Second-order bounds on the π population of O3 in biuret

Biuret, C₂H₅N₃O₂, has the SMILES NC(=O)NC(N)=O, whose order numbers its heavy atoms. It is held planar, with these (y, z) in Å: N1 (−0.80, 2.09), C2 (0.04, 1.01), O3 (1.26, 1.13), N4 (−0.62, −0.22), C5 (−0.07, −1.52), N6 (1.28, −1.58), O7 (−0.83, −2.48), H on N1 (−1.80, 2.04), H on N1 (−0.36, 3.00), H on N6 (1.71, −2.49), H on N6 (1.83, −0.72). The other hydrogens lie on the outer bisectors, with N–H = 1.01 Å. Ĥ is the Coulomb Hamiltonian of 10 π electrons (44 more are frozen) in 7 orbitals: π₁² π₂² π₃² π₄² π₅² of Hartree–Fock (RHF) in cc-pVDZ, and the 2 virtual π combinations closest to the STO-3G space. Its rounded integrals define a finite-basis problem, not the continuum one. Energies are in Eh, with totals counted from E(RHF) = −391.821 Eh. The Fock levels are π₁ −0.641, π₂ −0.571 (24% on C5), π₃ −0.439 (54% on N1), π₄ −0.432 (57% on N4), π₅ −0.405 (49% on N6), π₆ 0.252 (40% on C2) and π₇ 0.343 (38% on C5). Percentages are uncertified weights of orbitals on atoms and, below, of vectors in excitations i → a of the RHF determinant (only the largest are listed).

ψ is the lowest of 196 ¹A′ states (in Cs), and A is the π population of O3, the number of electrons in its atomic orbital. Operators are projected on these states. Atomic orbitals are the valence STO-3G functions, projected on the active orbitals and Löwdin-orthogonalized. Enclose ⟨A⟩ in ψ with a width quadratic in the error of the trial states φ: the normalized Møller–Plesset wavefunctions through a given order. A sharp floor under the second level may be used. Bounds are rounded outwards. Widths are taken from the printed bounds; other table entries, intermediate steps and diagnostics use unrounded values.

As exceptions, shares of the width and ratios quoted in the text come from the printed numbers. The bound s on the sine of φ's angle to ψ is rounded up.

The one-electron matrix of A has the rounded eigenvalues 0 (×6), 1. Filling the unrounded ones from either end with 5 pairs gives A₋ = 0 ≤ A ≤ A₊ = 2. The second ¹A′ level (80% π₄ → π₆), rounded down, is β = 0.364. A verified Cholesky factorization of Ĥ − β plus a rank-one term proves that only ψ lies below it (this step needs the whole matrix, and is not timed below). Let E and a be the means in φ, r = (Ĥ − E)φ, σ = ‖r‖ and f = (A − a)φ. By Temple and Eckart, the sine of φ's angle to ψ is at most s = σ/√(σ² + (β − E)²).

For x ⊥ φ, subtracting [Ĥ, |x⟩⟨φ| − |φ⟩⟨x|] from A leaves ⟨A⟩ unchanged since ψ is an eigenstate (the hypervirial theorem). In φ, the mean becomes a′ = a − 2⟨r, x⟩ and the spread ρ = ‖f − Kx‖, where K is Ĥ − E projected off φ. Splitting ψ along and across φ then puts ⟨A⟩ between a′ ∓ 2sρ + s²(A∓ − a′ ∓ 2σ‖x‖), and solving Kx ≈ f removes the term linear in s.

Order 3 has E = −0.0341 and σ = 0.01139, so s = 0.01139/√(0.01139² + 0.3981²) < 0.0287. It has a = 1.53873, ‖f‖ = 0.5400 and ⟨r, f⟩ = 0.00234. On f, K has mean 0.49316 and root mean square 0.51066, so the best multiple is x = (0.49316/0.51066²) f = 1.89 f, with ρ = 0.5400×√(1 − (0.49316/0.51066)²) ≈ 0.140. With x minimizing ρ among m vectors f, Kf, …:
m | ms | ρ | ‖x‖ | a′ | 2sρ | lower | upper
0 | – | 0.540 | 0 | 1.53873 | 0.0309 | 1.506 | 1.570
1 | 0.2 | 0.140 | 1.02 | 1.52987 | 0.00802 | 1.520 | 1.539
2 | 0.9 | 0.0509 | 1.13 | 1.52813 | 0.00291 | 1.5239 | 1.5315
4 | 2 | 0.00723 | 1.17 | 1.52826 | 0.000414 | 1.5265 | 1.5291
8 | 2 | 0.000374 | 1.17 | 1.52829 | 2.14×10⁻⁵ | 1.5269 | 1.5288
16 | 3 | 6.21×10⁻⁷ | 1.17 | 1.52829 | 3.55×10⁻⁸ | 1.5270 | 1.5288

At m = 8 the bounds are 1.52829 − 2.14×10⁻⁵ − 0.000818×(1.528 + 0.027) and 1.52829 + 2.14×10⁻⁵ + 0.000818×(0.472 + 0.027). The two terms in ρ are then 2.3% of the width, against 97% at m = 0. The last x is 43% π₃ → π₆, 15% π₃ → π₇ and 8.5% π₄ → π₆, and its largest contributions to a′ − a are −0.0031 (π₃ → π₆), −0.0017 (π₂ → π₆) and −0.00091 (π₃ → π₇).

Diagonalization gives 1.528267, from which these errors are counted. Each row uses the first m within 15% of its best width, and the last column divides its width by 0.0478, the distance from RHF's 1.5761 to the uncertified true 1.5283 (A₋ or A₊ marks a bound no better than that):
φ | dimension | σ | s | error of a | of the last a′ | width at m = 0 | m used | lower | upper | relative width
RHF | 1 | 0.197 | 0.477 | 0.048 | 0.0028 | 1.4 | 4 | 1.03 | 1.78 | 16
order 1 | 66 | 0.0606 | 0.153 | 0.043 | −8.6×10⁻⁵ | 0.38 | 8 | 1.489 | 1.543 | 1.1
order 2 | 196 | 0.0251 | 0.0630 | 0.022 | 4.5×10⁻⁵ | 0.16 | 8 | 1.5219 | 1.5305 | 0.18
order 3 | 196 | 0.0114 | 0.0287 | 0.010 | 2.8×10⁻⁵ | 0.064 | 8 | 1.5269 | 1.5288 | 0.040
order 4 | 196 | 0.00539 | 0.0136 | 0.0047 | 9.4×10⁻⁶ | 0.030 | 8 | 1.52798 | 1.52838 | 0.0084
order 6 | 196 | 0.00125 | 0.00314 | 0.00092 | 6.6×10⁻⁷ | 0.0069 | 16 | 1.528252 | 1.528273 | 0.00044

From order 1 to order 6, s falls 49-fold, the plain width 55-fold and the corrected one 2600-fold. The RHF value, 1.5760889, is first excluded by order 1, and order 6 proves that correlation in this space lowers ⟨A⟩ by 0.047815 to 0.047837. Of the uncertified shift, −0.0478, changes of occupation (chiefly π₂ −0.017, π₃ −0.013, π₅ −0.017, π₆ +0.035 and π₇ +0.028) supply −0.0032. The other −0.0446 is off-diagonal, A_pq times the density matrix, with its largest terms from π₃–π₆ (2×0.249×(−0.0247) ≈ −0.012), π₂–π₆ (2×0.142×(−0.0415) ≈ −0.012) and π₁–π₇ (2×0.0954×(−0.0284) ≈ −0.0054).

Changing C5–O7 from 1.22 Å (moving its two sides rigidly), with new orbitals, order 6 gives:
C5–O7 | RHF | range | s | m | ρ | a′ | lower | upper
1.10 Å | 1.579 | [0, 2] | 0.0028 | 16 | 3.1×10⁻⁷ | 1.531176 | 1.531164 | 1.531180
1.30 Å | 1.574 | [0, 2] | 0.0034 | 16 | 6.4×10⁻⁷ | 1.526481 | 1.526463 | 1.526487
1.50 Å | 1.57 | [0, 2] | 0.0033 | 16 | 2.2×10⁻⁶ | 1.521200 | 1.521183 | 1.521205

So ⟨A⟩ falls at each step from 1.10 Å to 1.50 Å.